A heptomino in the magnetic field B = 2.5

· ■ · ·
· ■ ■ ■
■ ■ ■ ·

These unit squares have the origin at the picture's lower left corner. Bound the lowest eigenvalue λ₁ of the continuum (−i∇ − A)², with curl A = B and hard walls.

Bounds, including that on |A|, are rounded outwards (lower ones down, upper ones up). Percentages come from the printed bounds.

The flux is 2.5×7/2π = 2.79 quanta. Take A = B(−0.6y + 0.8, 0.4x − 0.7).

hull corner | A/B | squared
(4, 1) | (0.2, 0.9) | 0.85
(4, 2) | (−0.4, 0.9) | 0.97
(2, 3) | (−1, 0.1) | 1.01
(1, 3) | (−1, −0.3) | 1.09
(0, 1) | (0.2, −0.7) | 0.53
(0, 0) | (0.8, −0.7) | 1.13
(3, 0) | (0.8, 0.5) | 0.89

So |A| ≤ 1.07B, and by the triangle inequality no √λₙ moves faster than 1.07 per unit of B. If the bound so carried for level n exceeds Ritz value n − 1, Lehmann–Goerisch restores tight lower bounds below n. Each step thus spends at least one level. At B = 0, where Lehmann–Goerisch starts the chain from Liu's bound on a higher level, 4.3124 ≤ λ₁ ≤ 4.3128. Each row carries one bound to the next field, checks it against the Ritz value below it, and encloses λ₁ there.

at the old B | new B | carried bound | Ritz | λ₁
λ₂₁ ≥ 49.32 | 0.12 | (√49.32 − 0.1284)² ≥ 47.53 | λ₂₀ ≤ 47.08 | 4.313 to 4.314
λ₂₀ ≥ 46.83 | 0.16 | (√46.83 − 0.0428)² ≥ 46.24 | λ₁₉ ≤ 45.84 | 4.314 to 4.315
λ₁₉ ≥ 45.70 | 0.2 | (√45.70 − 0.0428)² ≥ 45.12 | λ₁₈ ≤ 44.86 | 4.315 to 4.316
λ₁₈ ≥ 44.62 | 0.3 | (√44.62 − 0.107)² ≥ 43.20 | λ₁₇ ≤ 42.74 | 4.318 to 4.320
λ₁₇ ≥ 42.52 | 0.34 | (√42.52 − 0.0428)² ≥ 41.96 | λ₁₆ ≤ 41.59 | 4.320 to 4.322
λ₁₆ ≥ 41.37 | 0.46 | (√41.37 − 0.1284)² ≥ 39.73 | λ₁₅ ≤ 39.16 | 4.327 to 4.329
λ₁₅ ≥ 38.90 | 0.7 | (√38.90 − 0.2568)² ≥ 35.76 | λ₁₄ ≤ 35.53 | 4.347 to 4.349
λ₁₄ ≥ 35.19 | 0.74 | (√35.19 − 0.0428)² ≥ 34.68 | λ₁₃ ≤ 34.34 | 4.352 to 4.353
λ₁₂ ≥ 33.58 | 1.12 | (√33.58 − 0.4066)² ≥ 29.03 | λ₁₁ ≤ 28.74 | 4.403 to 4.404
λ₁₁ ≥ 28.68 | 1.38 | (√28.68 − 0.2782)² ≥ 25.77 | λ₁₀ ≤ 25.53 | 4.450 to 4.451
λ₁₀ ≥ 25.44 | 1.46 | (√25.44 − 0.0856)² ≥ 24.58 | λ₉ ≤ 24.33 | 4.466 to 4.468
λ₉ ≥ 24.18 | 1.58 | (√24.18 − 0.1284)² ≥ 22.93 | λ₈ ≤ 22.70 | 4.492 to 4.494
λ₈ ≥ 22.64 | 1.96 | (√22.64 − 0.4066)² ≥ 18.93 | λ₇ ≤ 18.83 | 4.589 to 4.590
λ₇ ≥ 18.79 | 2.2 | (√18.79 − 0.2568)² ≥ 16.62 | λ₆ ≤ 16.47 | 4.660 to 4.661
λ₆ ≥ 16.42 | 2.34 | (√16.42 − 0.1498)² ≥ 15.22 | λ₅ ≤ 15.16 | 4.705 to 4.706
λ₅ ≥ 15.11 | 2.5 | (√15.11 − 0.1712)² ≥ 13.80 | λ₄ ≤ 12.71 | 4.76002 to 4.76053

After 16 steps with 1501 quintic functions (7.8 s), 4.76002 ≤ λ₁ ≤ 4.76053, a width of 0.11% of the magnetic shift, which is about 4.76053 − 4.3124 = 0.44813. Also 8.522 ≤ λ₂ ≤ 8.525 and 11.29 ≤ λ₃ ≤ 11.31. The Landau bound λ₁ ≥ B reaches 53% of λ₁, and the diamagnetic bound, which is the field-free 4.3124, reaches 91%. Uncertified, the field-free state has the position covariance C ≈ [0.179, 0.014; 0.014, 0.158], so its shift B² det C/tr C ≈ 0.521 in the best linear gauge is 1.16 times the true one.